Bottom of the lowest band, from local energies, in a hexagonal lattice with plane group p3

A particle in the infinite continuum has H = −∇² + V, where

V = −0.1 C₁ − 0.1 C₂ − 0.1 C₃
C₁ = cos x + cos y + cos(x − y)
C₂ = sin(2x − y) − sin(x − 2y) − sin(x + y)
C₃ = sin 2x − sin 2y − sin(2x − 2y)

The coordinates are the phases bᵢ·r of the cell's reciprocal basis, so ∇² = ∂x² + ∂x∂y + ∂y², with energies in units of ħ²b₁²/2m. Reciprocal vectors G = (h, j) have integer entries, and |G|² = h² + hj + j². Bound the least energy E₀, which is measured from V's mean.

Bounds are rounded outwards (lower ones down, upper ones up). Percentages come from the printed numbers.

Term by term V ≥ −(0.1×3 + 0.1×3 + 0.1×3) = −0.9, and subdividing the cell proves V ≥ v = −0.415. To improve on E₀ ≥ −0.415, write H = (∇ + ∇S)†·(∇ + ∇S) + ε, with S real and periodic. Here ε = V + ∇²S − |∇S|² is the local energy of exp(−S). The first term is nonnegative and annihilates exp(−S), so min ε ≤ E₀ ≤ max ε (Barta).

Build S from C₁, C₂ and C₃. Each symmetrized wave C below has −∇²C = tC, so its coefficient in ∇Cᵢ·∇Cⱼ is that in CᵢCⱼ times (tᵢ + tⱼ − t)/2.

wave | t | size at most
C₁ | 1 | 3
C₂ | 3 | 3
C₃ | 4 | 3
C₄ = sin x − sin y − sin(x − y) | 1 | 3
C₅ = cos(2x − y) + cos(x − 2y) + cos(x + y) | 3 | 3
C₆ = cos 2x + cos 2y + cos(2x − 2y) | 4 | 3
C₇ = cos(3x − y) + cos(2x − 3y) + cos(x + 2y) | 7 | 3
C₈ = sin(3x − y) − sin(2x − 3y) − sin(x + 2y) | 7 | 3
C₉ = cos(3x − 2y) + cos(2x + y) + cos(x − 3y) | 7 | 3
C₁₀ = sin(3x − 2y) − sin(2x + y) − sin(x − 3y) | 7 | 3
C₁₁ = cos 3x + cos 3y + cos(3x − 3y) | 9 | 3
C₁₂ = sin 3x − sin 3y − sin(3x − 3y) | 9 | 3
C₁₃ = cos(4x − 2y) + cos(2x − 4y) + cos(2x + 2y) | 12 | 3
C₁₄ = cos(4x − y) + cos(3x − 4y) + cos(x + 3y) | 13 | 3
C₁₅ = cos(4x − 3y) + cos(3x + y) + cos(x − 4y) | 13 | 3
C₁₆ = cos 4x + cos 4y + cos(4x − 4y) | 16 | 3

C₁² = 3/2 + C₁ + C₅ + (1/2) C₆, so |∇C₁|² = 3/2 + (1/2) C₁ − (1/2) C₅ − (1/2) C₆
C₁C₂ = (1/2) C₈ + (1/2) C₁₀, so ∇C₁·∇C₂ = −(3/4) C₈ − (3/4) C₁₀
C₁C₃ = (1/2) C₄ + (1/2) C₈ − (1/2) C₁₀ + (1/2) C₁₂, so ∇C₁·∇C₃ = C₄ − (1/2) C₈ + (1/2) C₁₀ − C₁₂
C₂² = 3/2 − C₅ + C₁₁ − (1/2) C₁₃, so |∇C₂|² = 9/2 − (3/2) C₅ − (3/2) C₁₁ + (3/2) C₁₃
C₂C₃ = −(1/2) C₇ + (1/2) C₉ − (1/2) C₁₄ + (1/2) C₁₅, so ∇C₂·∇C₃ = (3/2) C₁₄ − (3/2) C₁₅
C₃² = 3/2 − C₆ + C₁₃ − (1/2) C₁₆, so |∇C₃|² = 6 − 2 C₆ − 2 C₁₃ + 2 C₁₆

For S = s₁C₁ + s₂C₂ + s₃C₃, ε has mean −1.5 s₁² − 4.5 s₂² − 6 s₃², and its terms include C₁ times −0.1 − s₁ − 0.5 s₁², C₂ times −0.1 − 3 s₂ and C₃ times −0.1 − 4 s₃.

The coefficients −0.1, −1/30 and −0.025 would make ∇²S cancel V. Tuned for a term-by-term estimate, S = −0.1 C₁ − 0.033 C₂ − 0.025 C₃ gives
ε = −0.0236505 − 0.005 C₁ − 0.001 C₂ − 0.005 C₄ + 0.0066335 C₅ + 0.00625 C₆ + 0.00745 C₈ + 0.00245 C₁₀ + 0.0016335 C₁₁ + 0.005 C₁₂ − 0.0003835 C₁₃ − 0.002475 C₁₄ + 0.002475 C₁₅ − 0.00125 C₁₆.
The waves add up to at most 0.14101 in size, so E₀ ≥ −0.1647.

Tuned for the true minimum, S = −0.092 C₁ − 0.031 C₂ − 0.024 C₃ gives
ε = −0.0204765 − 0.012232 C₁ − 0.007 C₂ − 0.004 C₃ − 0.004416 C₄ + 0.0056735 C₅ + 0.005384 C₆ + 0.006486 C₈ + 0.00207 C₁₀ + 0.0014415 C₁₁ + 0.004416 C₁₂ − 0.0002895 C₁₃ − 0.002232 C₁₄ + 0.002232 C₁₅ − 0.001152 C₁₆.
At (0, π/2), ε ≈ −0.0486, and subdivision proves −0.0564 ≤ ε ≤ 0.023 everywhere.

Since min ε is concave in S, it can be maximized numerically, and then proved by subdivision. The listed waves join S in order of their terms' sizes in the last ε above. The shortfall is measured from the upper end of −0.02505 ≤ E₀ ≤ −0.02504, which Ritz's method and a Schur complement give in 445 fully symmetric functions (the ground state is positive, so it has that symmetry).

waves in S | rounded coefficients of C₁, C₂, C₃ | E₀ ≥ | relative shortfall | time
C₁, C₂ and C₃ | −0.092, −0.031, −0.024 | −0.0561 | 124% | 36 ms
+ C₅, C₈ | −0.094, −0.034, −0.025 | −0.0484 | 93% | 19 ms
+ C₄, C₆, C₁₂ | −0.10, −0.032, −0.024 | −0.0347 | 39% | 38 ms
+ C₇, C₉, C₁₀, C₁₁, C₁₃, C₁₄, C₁₅, C₁₆ | −0.10, −0.033, −0.025 | −0.0272 | 8.6% | 0.1 s
+ 16 more from the previous row's ε | −0.10, −0.033, −0.025 | −0.0267 | 6.6% | 0.3 s

The dual of the first row minimizes the energy over densities subject only to the uncertainty relation ⟨−∇²⟩ ≥ (1/4) ⟨C₁⟩²/⟨3/2 + (1/2) C₁ − (1/2) C₅ − (1/2) C₆⟩ and those for other mixtures of C₁, C₂ and C₃. These means are uncertified:

mean of | relaxed density | ground state
C₁ | 0.65 | 0.34
C₂ | 0.17 | 0.10
C₃ | 0.22 | 0.07
−∇² | 0.048 | 0.026

Second-order perturbation theory gives −0.1²×(3/2)/1 − 0.1²×(3/2)/3 − 0.1²×(3/2)/4 ≈ −0.02375, which is provably too high, by about 5.2% of |E₀|.